The order of the levels of a one-electron model of Sb⁸⁺

In the continuum in three dimensions, H = −½∇² + V(r) in atomic units, with V(r) = −(9 + 42/(1 + 4(e^(1.4r) − 1)))/r. The parameters are round model values. A level's label starts with its number of radial nodes plus ℓ + 1. In what order do the bound levels come, as 43 spin-½ particles fill them, and how short a proof does each step have?

Bounds are rounded outwards (lower ones down, upper ones up), and each staircase's heights away from the curve that it bounds, sometimes with an extra margin. Gaps between levels come from the printed numbers.

At a fixed energy ε, w = √r times the radial function obeys w″ = Qw in the variable ln r, with Q = (ℓ + ½)² + 2r²(V − ε). By Sturm's theorem its zeros count the sector's levels below ε, and raising Q can only remove zeros. So a staircase above Q can prove that one level is below ε, and a staircase below Q that the next is above. The table lists consecutive levels from a validated integration, leaving out the deepest, with the running number of states. It then gives the gap to the next level, between the middles of their intervals and relative to the lower one's binding energy, a separating ε, and the fewest steps found for the two staircases, with at most 60 each and round radii.

level | E between | states | gap | ε | steps
2p | −165.6 and −165.5 | 10 | 74% | −104 | 7 + 6
3s | −42.86 and −42.85 | 12 | 9.2% | – | none found
3p | −38.92 and −38.91 | 18 | 19% | −34 | 29 + 20
3d | −31.48 and −31.47 | 28 | 58% | −22 | 7 + 12
4s | −13.16 and −13.15 | 30 | 11% | – | none found
4p | −11.65 and −11.64 | 36 | 23% | −10 | 32 + 24
4d | −8.951 and −8.950 | 46 | 35% | −7 | 14 + 5
4f | −5.792 and −5.791 | 60 | 9.8% | – | none found
5s | −5.226 and −5.225 | 62 | 11% | – | none found
5p | −4.654 and −4.653 | 68 | – | – | –
In this model the 43 particles leave three places free in 4d.

Three of these pairs of staircases are written out below. On a step of height ±k², let a be k times its length in ln r. Then y = w′/w becomes k(y + k tanh a)/(k + y tanh a) for +k², and k(y − k tan a)/(k + y tan a) for −k². A finite first step starts w at y = k, and the last step adds a zero if it's entered with y < −k. A wall is an infinitely high step, which starts w at zero or ends the count. Each row gives the radius where a step ends, its height (proved in interval arithmetic), a, the new y and the zeros so far. The proof itself uses unrounded a and y.

For 2p < −104, Q = 2.25 − 18r + 208r² − 84r/(4e^(1.4r) − 3), and a staircase above Q must give at least one zero:
r | height | a | y | zeros
0.0255 | 2.26 | – | 1.503 | 0
0.046 | 0.06 | 0.1445 | 0.8180 | 0
0.07 | −1.18 | 0.4561 | 0.2082 | 0
0.155 | −2.15 | 1.166 | −2.412 | 0
0.205 | −0.09 | 0.08388 | −7.520 | 0
0.34 | 11.87 | 1.743 | 4.064 | 1
∞ | wall | – | – | 1

For 3s > −104, Q = 0.25 − 18r + 208r² − 84r/(4e^(1.4r) − 3), and a staircase below Q must give at most two zeros:
r | height | a | y | zeros
0.00165 | 0.08 | – | 0.2828 | 0
0.0047 | −0.22 | 0.4910 | 0.02425 | 0
0.0096 | −0.67 | 0.5846 | −0.5075 | 0
0.018 | −1.38 | 0.7384 | −2.599 | 0
0.26 | −4.77 | 5.832 | −0.9772 | 2
∞ | 1.7 | – | k ≈ 1.304 | 2

For 3d < −22, Q = 6.25 − 18r + 44r² − 84r/(4e^(1.4r) − 3), and a staircase above Q must give at least one zero:
r | height | a | y | zeros
0.076 | 6.26 | – | 2.502 | 0
0.125 | 0.74 | 0.4280 | 1.311 | 0
0.18 | −1.26 | 0.4093 | 0.5467 | 0
0.38 | −2.6 | 1.205 | −1.942 | 0
0.52 | 0.53 | 0.2283 | −4.435 | 0
0.84 | 15.1 | 1.864 | 8.342 | 1
∞ | wall | – | – | 1

For 4s > −22, Q = 0.25 − 18r + 44r² − 84r/(4e^(1.4r) − 3), and a staircase below Q must give at most three zeros:
r | height | a | y | zeros
0.00155 | 0.09 | – | 0.3000 | 0
0.0041 | −0.16 | 0.3891 | 0.1040 | 0
0.0071 | −0.45 | 0.3684 | −0.1462 | 0
0.0115 | −0.86 | 0.4472 | −0.6393 | 0
0.0195 | −1.56 | 0.6596 | −2.666 | 0
0.058 | −4.29 | 2.258 | −0.05457 | 1
0.085 | −5.71 | 0.9133 | −3.245 | 1
0.48 | −9.4 | 5.308 | 0.5004 | 3
0.59 | −6.6 | 0.5301 | −0.9022 | 3
0.73 | −3.13 | 0.3767 | −2.007 | 3
0.96 | 3 | 0.4744 | −2.544 | 3
∞ | 16.98 | – | k ≈ 4.121 | 3

For 4d < −7, Q = 6.25 − 18r + 14r² − 84r/(4e^(1.4r) − 3), and a staircase above Q must give at least two zeros:
r | height | a | y | zeros
0.06 | 6.26 | – | 2.502 | 0
0.093 | 1.49 | 0.5350 | 1.548 | 0
0.125 | −0.32 | 0.1673 | 0.9932 | 0
0.155 | −1.73 | 0.2829 | 0.5008 | 0
0.19 | −2.81 | 0.3413 | −0.08550 | 0
0.235 | −3.85 | 0.4171 | −0.9737 | 0
0.41 | −4.92 | 1.235 | 28.61 | 1
0.71 | −7.11 | 1.464 | 0.03650 | 1
0.85 | −5.97 | 0.4397 | −1.105 | 1
0.99 | −4.24 | 0.3140 | −2.148 | 1
1.15 | −1.61 | 0.1901 | −3.548 | 1
1.4 | 3.86 | 0.3865 | −8.436 | 1
2.1 | 27.77 | 2.137 | 5.946 | 2
∞ | wall | – | – | 2

For 4f > −7, Q = 12.25 − 18r + 14r² − 84r/(4e^(1.4r) − 3), and a staircase below Q must give no zeros:
r | height | a | y | zeros
0.21 | 1.63 | – | 1.277 | 0
0.33 | −0.45 | 0.3032 | 0.6687 | 0
0.93 | −1.61 | 1.315 | −1.386 | 0
1.3 | 0.94 | 0.3247 | −1.963 | 0
∞ | 7.47 | – | k ≈ 2.733 | 0